Quantum Max Cut on a graph with 7 vertices and 16 edges

On 7 qubits, hᵢⱼ = (1 − SWAPᵢⱼ)/2 projects on a singlet. Bound the top eigenvalue λ of Σ hᵢⱼ over the 16 edges 1–2, 1–4, 1–6, 1–7, 2–3, 2–5, 2–6, 3–4, 3–6, 3–7, 4–5, 4–6, 4–7, 5–6, 5–7, 6–7.

Bounds are rounded outwards (lower ones down, upper ones up). Percentages come from the printed bounds, and the share of λ that the matching achieves is rounded down.

Any state's score bounds λ from below. A maximum cut, {1,3,5,6} | {2,4,7}, misses 1–6, 3–6, 4–7, 5–6, and scores 12/2 as a product state. Singlets on the matching 1–7, 2–5, 3–4 leave 1/4 on the other edges, and score 3 + 13/4 = 6.25.

From above, a star of d edges has Σh ≤ (d+1)/2, so the positive parts of 2⟨h⟩ − 1 form a fractional matching. Its dual, yᵢ + yⱼ ≥ 1 with y = 1/2 on every vertex, gives λ ≤ (16 + 3.5)/2 = 9.75.

Squares of Hermitian operators are nonnegative, and expand by h² = h and {hᵢⱼ, hᵢₖ} = (hᵢⱼ + hᵢₖ − hⱼₖ)/2. Images are under the 12 symmetries generated by (3 5), (4 7) and (1 3).
  (9 − 4(h₁₂ + h₁₄ + h₁₆ + h₁₇))² = 81 − 32(h₁₂ + h₁₄ + h₁₆ + h₁₇) − 8(h₂₄ + h₂₆ + h₂₇ + h₄₆ + h₄₇ + h₆₇), weight 12, 3 images
  (7 − 3(h₁₂ + h₂₃ + h₂₅ + h₂₆))² = 49 − 19.5(h₁₂ + h₂₃ + h₂₅ + h₂₆) − 4.5(h₁₃ + h₁₅ + h₁₆ + h₃₅ + h₃₆ + h₅₆), weight 18
  (9 − 4(h₁₄ + h₃₄ + h₄₅ + h₄₆) − 5h₄₇)² = 81 − 22(h₁₄ + h₃₄ + h₄₅ + h₄₆) − 25h₄₇ − 8(h₁₃ + h₁₅ + h₁₆ + h₃₅ + h₃₆ + h₅₆) − 10(h₁₇ + h₃₇ + h₅₇ + h₆₇), weight 11, 2 images
  (7 − 3(h₁₆ + h₂₆ + h₃₆ + h₄₆ + h₅₆ + h₆₇))² ≤ 49 − 10.5(h₁₆ + h₂₆ + h₃₆ + h₄₆ + h₅₆ + h₆₇) − 4.5(h₁₂ + h₁₄ + h₁₇ + h₂₃ + h₂₅ + h₃₄ + h₃₇ + h₄₅ + h₄₇ + h₅₇) (non-edges dropped), weight 16
The weighted sum is ≥ 0, with constant 3×12×81 + 18×49 + 2×11×81 + 16×49 = 6364. Dropping non-edges, each coefficient of −h should reach 808:
  1–2, 2–3, 2–5: 12×32 + 18×19.5 + 16×4.5 = 807, short by 1 each
  1–4, 1–7, 3–4, 3–7, 4–5, 5–7: 12×32 + 11×22 + 11×10 + 16×4.5 = 808
  1–6, 3–6, 5–6: 12×32 + 18×4.5 + 2×11×8 + 16×10.5 = 809
  2–6: 3×12×8 + 18×19.5 + 16×10.5 = 807, short by 1
  4–6, 6–7: 3×12×8 + 11×22 + 11×10 + 16×10.5 = 808
  4–7: 3×12×8 + 2×11×25 + 16×4.5 = 910
Since h ≤ 1, λ ≤ (6364 + 4)/808 < 7.8812.

Diagonalization certifies 7.49999 ≤ λ ≤ 7.50001. Measured from the lower end, the stars are 30% off and these squares 5.1%. At level k of a hierarchy, a semidefinite program finds the best sum of squares of degree-k polynomials in Paulis or swaps:
  Pauli level 1 (8 moments): λ ≤ 10.3751, 38% off
  swap level 1 (28 moments): λ ≤ 7.6817, 2.4% off
  Pauli level 2 (28 moments): λ ≤ 7.6764, 2.4% off
  swap level 2 (44 moments, 0.2 s): λ ≤ 7.50001, <0.001% off

Uncertified ⟨h⟩ at swap level 1 (in brackets, one of several top eigenstates, symmetrized), for one edge of each symmetry class: 0.65 (0.61) on 1–2, 0.62 (0.61) on 1–4, 0.32 (0.01) on 1–6, 0.30 (0.66) on 2–6, 0.35 (0.66) on 4–6, 0.05 (0.00) on 4–7. The relaxation puts 7.712 on the 21 pairs within {1…7}, where a total spin ≥ 1/2 allows (7 − 1)(7 + 3)/8 = 7.5. That constraint alone gives 7.50001, closing over 99% of the gap.

Total spin 7/2 scores 0. For each lower total spin S, the top eigenvalue, and its bound from swap level 1 with ⟨hS²⟩ = S(S+1)⟨h⟩ imposed:
  S = 5/2, irrep [6,1], dimension 7 − 1 = 6: 3.5; bound 3.501
  S = 3/2, irrep [5,2], dimension 21 − 7 = 14: 6; bound 6.001
  S = 1/2, irrep [4,3], dimension 35 − 21 = 14: 7.5; bound 7.501
Only S = 1/2 has a bound reaching λ.

By the printed squares alone, the matching achieves 6.25/7.8812 ≥ 79.3% of λ.